Lattice gas on the triangular bilayer, with V₁, V₁′, V₂ and V₄

The infinite triangular bilayer consists of the integer points (x, y, z) with z = 0 or 1, with metric R² = x² + xy + y² + z². Each site has an occupation n = 0 or 1, and H = Σ V nᵢnⱼ, counting each pair once, with couplings labelled by symmetry class.

class | R² | example | pairs per site
1 | 1 | (0,0,0) to (1,0,0), Δz = 0 | 3
1′ | 1 | (0,0,0) to (0,0,1), Δz = ±1 | 1/2
2 | 2 | (0,0,0) to (1,0,1) | 3
4 | 4 | (0,0,0) to (2,0,0), Δz = 0 | 3

Bound the least energy per site E₀ at each density θ from 0 to 1/2, for (V₁, V₁′, V₂, V₄) = (4, 3, 3, 1), (6, −6, 2, −1), (8, 7, 2, −2) and (6, 2, 3, −2).

With spatial averages θ = ⟨n⟩ and P = ⟨nᵢnⱼ⟩, the energy per site is E = 3V₁P₁ + (1/2)V₁′P₁′ + 3V₂P₂ + 3V₄P₄. An inequality that holds in every state of a small cluster can be averaged over all the cluster's symmetry images. That makes it a linear constraint on these moments in any configuration, periodic or not. Below, a, b, c, … are the values on a cluster's sites, in order, and brackets give the classes of their pairs. Coexisting domains of two structures attain the chord between their points (θ, E). Kanamori's method proves a chord to be E₀ by writing E minus the chord as a sum of nonnegative terms.

For (4, 3, 3, 1), E = 12P₁ + (3/2)P₁′ + 9P₂ + 3P₄. A search of periodic cells suggests these structures, with moments (θ, P₁, P₁′, P₂, P₄):
I: the empty lattice; (0, 0, 0, 0, 0); E = 0
II: particles only at (0,0,0), with periods (1,1,0), (−1,2,0) (6-site cell); (1/6, 0, 0, 0, 0); E = 0
III: particles only where x − y ≡ 0 mod 3 (6-site cell); (1/3, 0, 1/3, 0, 0); E = 1/2
IV: particles only at (0,0,0), (0,0,1), (1,0,1), with periods (1,1,0), (−1,2,0) (6-site cell); (1/2, 1/6, 1/3, 1/6, 1/6); E = 9/2

Chord I–II is exact, as E = 12P₁ + (3/2)P₁′ + 9P₂ + 3P₄ ≥ 0.
On the 6-site cluster a (0,0,0), b (1,0,0), c (0,1,0), d (0,0,1), e (1,0,1), f (0,1,1) [ab, ac, bc, de, df, ef in class 1; ad, be, cf in 1′; ae, af, bd, bf, cd, ce in 2], the integer N = a+b+c+d+e+f has ⟨N⟩ = 6θ and ⟨N²⟩ = 6θ + 12P₁ + 6P₁′ + 12P₂, so (N−1)(N−2) ≥ 0 gives L₁ = 1 − 6θ + 6P₁ + 3P₁′ + 6P₂ ≥ 0.
Chord II–III is exact, as E − (3θ − 1/2) = (1/2)L₁ + 9P₁ + 6P₂ + 3P₄ ≥ 0.
On the equilateral triangle a (0,0,0), b (2,0,0), c (0,2,0) [all pairs in class 4], (a+b+c−1)(a+b+c−2) ≥ 0 gives L₂ = 1 − 3θ + 3P₄ ≥ 0.
On (0,0,0), (0,1,0), (1,0,1) [ab in 1; ac, bc in 2], (a+b+c−1)(a+b+c−2) ≥ 0 gives L₃ = 1 − 3θ + P₁ + 2P₂ ≥ 0.
On (0,0,0), (1,0,0), (0,1,0) [all pairs in class 1], (a+b+c−1)(a+b+c−2) ≥ 0 gives L₄ = 1 − 3θ + 3P₁ ≥ 0.
On the sites of L₁, N = a+b+c+d+e+f has ⟨N⟩ = 6θ and ⟨N²⟩ = 6θ + 12P₁ + 6P₁′ + 12P₂, so (N−2)(N−3) ≥ 0 gives L₅ = 1 − 4θ + 2P₁ + P₁′ + 2P₂ ≥ 0.
Chord III–IV is exact, as E − (24θ − 15/2) = L₂ + 3L₃ + 2L₄ + (3/2)L₅ ≥ 0.

So at chemical potential μ the ground state has θ = 1/6 for 0 < μ < 3 and θ = 1/3 for 3 < μ < 24. A linear program at fixed θ also bounds E₀, starting from the range that the one-site moment leaves each term alone (Fréchet's inequalities). The table gives its bound at the θ of II, III and IV as larger clusters are admitted, and the worst gap there, relative to the 7/3 by which III beats a random arrangement with the same θ, which has E = 17/6.

θ | 1/6 | 1/3 | 1/2 | gap
each term alone (Fréchet) | 0 | 0 | 0 | 193%
plus L on ≤ 3 sites | 0 | 0 | 4 | 21%
plus L on ≤ 6 sites | 0 | 1/2 | 9/2 | 0

For (6, −6, 2, −1), E = 18P₁ − 3P₁′ + 6P₂ − 3P₄. The candidates are:
I: θ = 0, E = 0
V: particles only at (0,0,0), (0,0,1), with periods (2,0,0), (0,2,0) (8-site cell); (1/4, 0, 1/4, 0, 1/4); E = −3/2
III: θ = 1/3, E = −1
VI: particles only where y ≡ 0 mod 2 (4-site cell); (1/2, 1/6, 1/2, 1/6, 1/2); E = 1

On (0,0,0), (2,0,0) [in class 4], L₆ = ⟨b(1−a)⟩ = θ − P₄ ≥ 0.
On a (0,0,0), b (1,0,0), c (0,1,0), d (0,0,1), e (1,0,1) [ab, ac, bc, de in 1; ad, be in 1′; ae, bd, cd, ce in 2], N = a+b+c−d−e has ⟨N⟩ = θ and ⟨N²⟩ = 5θ + 8P₁ − 4P₁′ − 8P₂, so N(N−1) ≥ 0 gives L₇ = θ + 2P₁ − P₁′ − 2P₂ ≥ 0.
Chord I–V is exact, as E + 6θ = 3L₆ + 3L₇ + 12P₁ + 12P₂ ≥ 0.
On a (0,0,0), b (2,0,0), c (0,1,0), d (1,0,1), e (1,1,1), add these lines, whose means follow the arrows:
  −(c + d + e) → −3θ
  ac + de → 2P₁
  bd + be + cd + ce → 4P₂
  −ab → −P₄
Over 2⁵ states the least sum is −1, so L₈ = 1 − 3θ + 2P₁ + 4P₂ − P₄ ≥ 0.
Chord V–III is exact, as E − (6θ − 3) = 3L₇ + 3L₈ + 6P₁ ≥ 0.
Chord III–VI is exact, as E − (12θ − 5) = 2L₄ + 3L₇ + 3L₈ ≥ 0.
So θ = 1/4 for −6 < μ < 6 and θ = 1/3 for 6 < μ < 12. At θ = 1/2 the linear program's bound, with Fréchet's inequalities always kept, drops from 1 to 3/4 without L₄. No other single L matters there.

For (8, 7, 2, −2), E = 24P₁ + (7/2)P₁′ + 6P₂ − 6P₄. The candidates are:
I: θ = 0, E = 0
VII: particles only at (0,0,1), with periods (2,0,0), (0,2,0) (8-site cell); (1/8, 0, 0, 0, 1/8); E = −3/4
VIII: particles only at (0,0,0), (1,1,1), with periods (2,0,0), (0,2,0) (8-site cell); (1/4, 0, 0, 1/12, 1/4); E = −1
IX: particles only at (0,0,0), (1,0,0), (0,1,1), with periods (2,0,0), (0,2,0) (8-site cell); (3/8, 1/12, 0, 1/6, 3/8); E = 3/4
X: particles only where y + z ≡ 0 mod 2 (4-site cell); (1/2, 1/6, 0, 1/3, 1/2); E = 3

Chord I–VII is exact, as E + 6θ = 6L₆ + 24P₁ + (7/2)P₁′ + 6P₂ ≥ 0.
On a (0,0,0), b (1,0,0), c (2,0,0), d (0,1,0), e (1,1,0), f (0,0,1), g (1,0,1), k (0,1,1), l (1,1,1), add:
  2c − (b + d + e + f + g + k + l) → −5θ
  2ad + ab + bd + be + ce + de + fg + fk + gk + gl + kl → 12P₁
  af + bg + dk + el → 4P₁′
  2ak + ag + bf + bk + bl + cl + df + dg + dl + eg + ek → 12P₂
  −3ac → −3P₄
  fl − cd → 0, in a further class 3, with R² = 3
  ef − ck → 0, in a further class 4′, with R² = 4
Over 2⁹ states the least sum is −1, so L₉ = 1 − 5θ + 12P₁ + 4P₁′ + 12P₂ − 3P₄ ≥ 0.
Chord VII–VIII is exact, as E − (−2θ − 1/2) = (9/2)L₆ + (1/2)L₉ + 18P₁ + (3/2)P₁′ ≥ 0.
On a (0,0,0), b (1,0,0), c (2,0,0), d (0,1,0), e (1,1,0), add:
  −2(b + d + e) → −6θ
  2(ad + bd + be + ce + de) + ab + bc → 12P₁
  −2ac → −2P₄
Over 2⁵ states the least sum is −2, so L₁₀ = 1 − 3θ + 6P₁ − P₄ ≥ 0.
On the sites of L₉, add:
  −2(b + d + e + f + g + k + l) → −14θ
  2ce + ab + ad + bd + be + de + fg + fk + gk + gl + kl → 12P₁
  3el + af + bg + dk → 6P₁′
  2cl + ag + ak + bf + bk + bl + df + dg + dl + eg + ek → 12P₂
  −2ac → −2P₄
  fl − ae → 0, in class 3
  ef − al → 0, in class 4′
Over 2⁹ states the least sum is −3, so L₁₁ = 3 − 14θ + 12P₁ + 6P₁′ + 12P₂ − 2P₄ ≥ 0.
Chord VIII–IX is exact, as E − (14θ − 9/2) = 2L₆ + 3L₁₀ + (1/2)L₁₁ + (1/2)P₁′ ≥ 0.
Chord IX–X is exact, as E − (18θ − 6) = 3L₅ + 3L₆ + 3L₁₀ + (1/2)P₁′ ≥ 0.
So θ = 1/8 for −6 < μ < −2, θ = 1/4 for −2 < μ < 14 and θ = 3/8 for 14 < μ < 18. At θ = 1/2 the linear program's bound drops from 3 to 5/2 without L₅. No other single L matters there.

For (6, 2, 3, −2), E = 18P₁ + P₁′ + 9P₂ − 6P₄. The candidates are:
I: θ = 0, E = 0
VII: θ = 1/8, E = −3/4
V: θ = 1/4, E = −5/4
XI: particles only at (0,0,0), (1,1,0), (0,0,1), with periods (2,0,0), (0,2,0) (8-site cell); (3/8, 1/12, 1/4, 1/12, 3/8); E = 1/4
VI: θ = 1/2, E = 2

Chord I–VII is exact, as E + 6θ = 6L₆ + 18P₁ + P₁′ + 9P₂ ≥ 0.
Chord VII–V is exact, as E − (−4θ − 1/4) = (21/4)L₆ + (1/4)L₉ + 15P₁ + 6P₂ ≥ 0.
On a (1,−1,0), b (0,0,0), c (1,0,0), d (2,0,0), e (0,1,0), f (2,−1,1), g (0,0,1), k (1,0,1), l (1,1,1), add:
  6d − 2(a + c + e + f + g + k + l) → −8θ
  3(ab + be) + ac + cd + ce + fk + gk + kl → 12P₁
  3bg + ck → 4P₁′
  af + ag + ak + cf + cg + cl + df + dk + dl + eg + ek + el → 12P₂
  −8bd → −8P₄
  ae + fg + fl + gl − 2(ad + de) → 0, in class 3
  al + ef − 2dg → 0, in a further class 5, with R² = 5
Over 2⁹ states the least sum is −3, so L₁₂ = 3 − 8θ + 12P₁ + 4P₁′ + 12P₂ − 8P₄ ≥ 0.
Chord V–XI is exact, as E − (12θ − 17/4) = (1/2)L₆ + (3/2)L₈ + 2L₁₀ + (1/4)L₁₂ ≥ 0.
On the sites of L₉, add:
  c − 3(b + d + e + f + g + k + l) → −20θ
  2ce + ab + ad + bd + be + de + fg + fk + gk + gl + kl → 12P₁
  af + bg + dk + el → 4P₁′
  2ak + ag + bf + bk + bl + cl + df + dg + dl + eg + ek → 12P₂
  −4ac → −4P₄
  fl − ae → 0, in class 3
  ef − ck → 0, in class 4′
Over 2⁹ states the least sum is −6, so L₁₃ = 3 − 10θ + 6P₁ + 2P₁′ + 6P₂ − 2P₄ ≥ 0.
Chord XI–VI is exact, as E − (14θ − 5) = (3/2)L₆ + (3/2)L₈ + 2L₁₀ + (1/2)L₁₃ ≥ 0.
So θ = 1/8 for −6 < μ < −4, θ = 1/4 for −4 < μ < 12 and θ = 3/8 for 12 < μ < 14. At θ = 1/2 the linear program's bound drops from 2 to 11/6 without L₁₃. No other single L matters there.

The searches whose results were kept took 0.7 s.